Ising model on the star lattice, with J₁, J₂, J₄ and h

The infinite star lattice has sites (0,−5), (−5,0), (5,0), (3,1), (1,3), (0,5), repeated with periods (4,4) and (−4,8), with metric R² = x² + xy + y². Each site has a spin σ = ±1, and H = Σ J σᵢσⱼ − Σ h σᵢ, counting each pair once, with couplings labelled by symmetry class.

class | R² | example | pairs per site
1 | 3 | (5,0) to (3,1) | 1
2 | 4 | (3,1) to (1,3) | 1/2
4 | 25 | (5,0) to (0,5) | 1

Bound the ground-state energy per site, E₀, for (J₁, J₂, J₄, h) = (3, 1, 1, 5), (3, 1, −1, 4), (4, −2, 3, 3), (4, 2, −1, 2), (2, −1, −1, 1) and (3, 2, 1, 1).

With spatial averages M = ⟨σ⟩ and C = ⟨σᵢσⱼ⟩, the energy per site is E = J₁C₁ + (1/2)J₂C₂ + J₄C₄ − hM. An inequality that holds in every state of a small cluster can be averaged over all the cluster's symmetry images. That makes it a linear constraint on these moments in any configuration, periodic or not. Below, a, b, c, … are the values on a cluster's sites, in order, and brackets give the classes of their pairs. Each step adds a constraint that the last optimum violates, and minimizes E again. The steps were picked from a wider search, with the final certificate known.

For (3, 1, 1, 5), E = −5M + 3C₁ + (1/2)C₂ + C₄. Term by term, E ≥ −19/2 at the moments (M, C₁, C₂, C₄) = (1, −1, −1, −1).
On the pair a (5,0), b (3,1) [in class 1], L₁ = ⟨(1−a)(1−b)⟩ = 1 − 2M + C₁ ≥ 0. It was −2 at the last optimum; now linear programming gives E ≥ −9/2 at (0, −1, −1, −1).
On the equilateral triangle a (4,−1), b (5,0), c (3,1) [all pairs in class 1], ⟨(a+b+c)²⟩ = 3 + 6C₁ ≥ 1, as the sum is odd, so L₂ = 1 + 3C₁ ≥ 0. It was −2; now E ≥ −25/6 at (1/3, −1/3, −1, −1).
On (5,0), (0,5) [in class 4], L₃ = ⟨(1−a)(1−b)⟩ = 1 − 2M + C₄ ≥ 0. It was −2/3; now E ≥ −7/2 at (1/3, −1/3, −1, −1/3).
On (3,1), (1,3) [in class 2], L₄ = ⟨(1−a)(1−b)⟩ = 1 − 2M + C₂ ≥ 0. It was −2/3; now E ≥ −19/6 at (1/3, −1/3, −1/3, −1/3).
The certificate is E + 19/6 = L₁ + (2/3)L₂ + L₃ + (1/2)L₄, in which no term is negative. From above, a search of periodic cells suggests σ = −1 only where 5x + y ≡ 1, 4, 8, 17 mod 24 (12-site cell). Per cell 8 of 12, 4 of 6 and 8 of 12 pairs are antiparallel, which matches the optimum, so E₀ = −19/6.
Relative to the ordering energy (a uniformly random configuration’s energy minus this one’s), 19/6, the gap went 200%, 42%, 32%, 11%, 0, and dropping one constraint reopens it to 42% (L₁), 42% (L₂), 21% (L₃) or 11% (L₄). For general couplings the multipliers are (h − J₂ − 2J₄)/2 on L₁, (2J₁ + J₂ + 2J₄ − h)/6 on L₂, J₄ on L₃ and J₂/2 on L₄. Varying h alone, the proof holds for 3 ≤ h ≤ 9. Below 3 the structure is beaten by σ = −1 only at (3,−4), (−1,−3), (4,−1), (5,0), (−4,1), (1,3), (−3,4), (7,5), (0,7), with periods (12,0), (0,12) (18-site cell), with moments (0, −1/3, −1, −1). Above 9 it is beaten by σ = +1 everywhere, with moments (1, 1, 1, 1).

For (3, 1, −1, 4), E = −4M + 3C₁ + (1/2)C₂ − C₄. With L₁ to L₄, E ≥ −7/2 at (1/3, −1/3, −1/3, 1).
On a (4,−1), b (5,0), c (3,1), d (1,3), e (0,5), add these lines, whose means follow the arrows:
  −(a + b + c + d) → −4M
  2de + ab + ac + bc → 5C₁
  cd → C₂
  −2be → −2C₄
  ad − bd → 0, in a further class 3, with R² = 13
Over 2⁵ states the least sum is −4, so L₅ = 4 − 4M + 5C₁ + C₂ − 2C₄ ≥ 0. It was −4/3; now E ≥ −3 at (1/2, 0, 0, 1).
The certificate is E + 3 = (9/8)L₁ + (1/8)L₄ + (3/8)L₅ + (1/4)(1 − C₄). Take σ = −1 only at (−1,−3), (4,−3), (7,0), (−4,3), (1,3), (1,8), with periods (8,8), (−8,16) (24-site cell). Per cell 12 of 24, 6 of 12 and 0 of 24 pairs are antiparallel, which matches the optimum, so E₀ = −3.
Relative to the ordering energy, 3, the gap went 17%, 0, and dropping one constraint reopens it to 30% (L₁), 5.6% (L₄) or 17% (L₅). The simpler choice of σ = −1 only where x ≡ 1 mod 4 (6-site cell) has moments (1/3, −1/3, −1/3, 1/3), so the certificate's nonzero term is 1 − C₄ = 2/3, and it lies (1/4)·(2/3) = 1/6 above the lower bound.

For (4, −2, 3, 3), E = −3M + 4C₁ − C₂ + 3C₄. With L₁ to L₅, E ≥ −16/3 at (0, −1/3, 1, −1).
On a (1,3), b (3,1), c (5,0), d (0,5) [bc, da in class 1; ab in 2; cd in 4], one of a = b, b ≠ c, c ≠ d, d ≠ a must fail. Their failure rates obey (1 − C₂)/2 + 2(1 + C₁)/2 + (1 + C₄)/2 ≥ 1, or L₆ = 2 + 2C₁ − C₂ + C₄ ≥ 0. It was −2/3; now E ≥ −14/3 at (0, −1/3, 1/3, −1).
The certificate is E + 14/3 = (2/3)L₂ + (3/2)L₃ + L₆ + (1/2)(1 + C₄). Take σ = −1 only where x − y ≡ 1, 2, 3 mod 8 (12-site cell). Per cell 8 of 12, 2 of 6 and 12 of 12 pairs are antiparallel, which matches the optimum, so E₀ = −14/3.
Relative to the ordering energy, 14/3, the gap went 14%, 0, and dropping one constraint reopens it to 29% (L₂), 21% (L₃) or 14% (L₆). As M = −(1/2)L₃ + (1/2)(1 + C₄), any configuration within ε of E₀ has −(1/3)ε ≤ M ≤ ε.

For (4, 2, −1, 2), E = −2M + 4C₁ + C₂ − C₄. With L₁ to L₆, E ≥ −3 at (0, −1/3, −1, 2/3).
On a (5,0), b (0,5), c (1,3), d (3,1) [bc, da in 1; cd in 2; ab in 4], one of a = b, b ≠ c, c ≠ d, d ≠ a must fail. Their failure rates obey (1 − C₄)/2 + 2(1 + C₁)/2 + (1 + C₂)/2 ≥ 1, or L₇ = 2 + 2C₁ + C₂ − C₄ ≥ 0. It was −1/3; now E ≥ −26/9 at (1/9, −1/3, −7/9, 5/9).
The certificate is E + 26/9 = (5/9)L₂ + (1/3)L₄ + (1/3)L₅ + (1/3)L₇. Take σ = −1 only where 8x + y ≡ 1, 4, 5, 17, 28, 31, 32, 35 mod 36 (18-site cell). Per cell 12 of 18, 8 of 9 and 4 of 18 pairs are antiparallel, which matches the optimum, so E₀ = −26/9.
Relative to the ordering energy, 26/9, the gap went 3.8%, 0, and dropping one constraint reopens it to 38% (L₂), 3.8% (L₄), 15% (L₅) or 3.8% (L₇). For general couplings the multipliers are (6J₁ + J₂ + 14J₄ − h)/18 on L₂, (2J₂ + 4J₄ + h)/6 on L₄, (h − J₂ − 2J₄)/6 on L₅ and (J₂ − J₄ − h)/3 on L₇. Varying h alone, the proof holds for 0 ≤ h ≤ 3. Above 3 the structure is beaten by σ = −1 only where x ≡ 1 mod 4 (6-site cell), with moments (1/3, −1/3, −1/3, 1/3).

For (2, −1, −1, 1), E = −M + 2C₁ − (1/2)C₂ − C₄. With L₁ to L₇, E ≥ −5/2 at (1/3, −1/3, 1, 1).
The certificate is E + 5/2 = (1/2)L₁ + (1/2)L₂ + (1/2)(1 − C₂) + (1 − C₄). Take σ = −1 only where x ≡ 0, 5, 7 mod 12 (18-site cell). Per cell 12 of 18, 0 of 9 and 0 of 18 pairs are antiparallel, which matches the optimum, so E₀ = −5/2.
Relative to the ordering energy, 5/2, dropping one constraint reopens the gap to 20% (L₂). Dropping just L₁ costs nothing. As M = 1/3 − (1/2)L₁ + (1/6)L₂, any configuration within ε of E₀ has 1/3 − ε ≤ M ≤ 1/3 + (1/3)ε.

For (3, 2, 1, 1), E = −M + 3C₁ + C₂ + C₄. With L₁ to L₇, E ≥ −3 at (0, −1/3, −1, −1).
The certificate is E + 3 = L₂ + (1/2)L₃ + (1 + C₂) + (1/2)(1 + C₄). Take σ = −1 only at (3,−4), (−1,−3), (4,−1), (5,0), (−4,1), (1,3), (−3,4), (7,5), (0,7), with periods (12,0), (0,12) (18-site cell). Per cell 12 of 18, 9 of 9 and 18 of 18 pairs are antiparallel, which matches the optimum, so E₀ = −3.
Relative to the ordering energy, 3, dropping one constraint reopens the gap to 67% (L₂). Dropping just L₃ costs nothing. The simpler choice of σ = −1 only where 5x + y ≡ 1, 4, 8, 17 mod 24 (12-site cell) has moments (1/3, −1/3, −1/3, −1/3), so the certificate's nonzero terms are 1 + C₂ = 2/3 and 1 + C₄ = 2/3, and it lies 2/3 + (1/2)·(2/3) = 1 above the lower bound.

The searches whose results were kept took 0.4 s.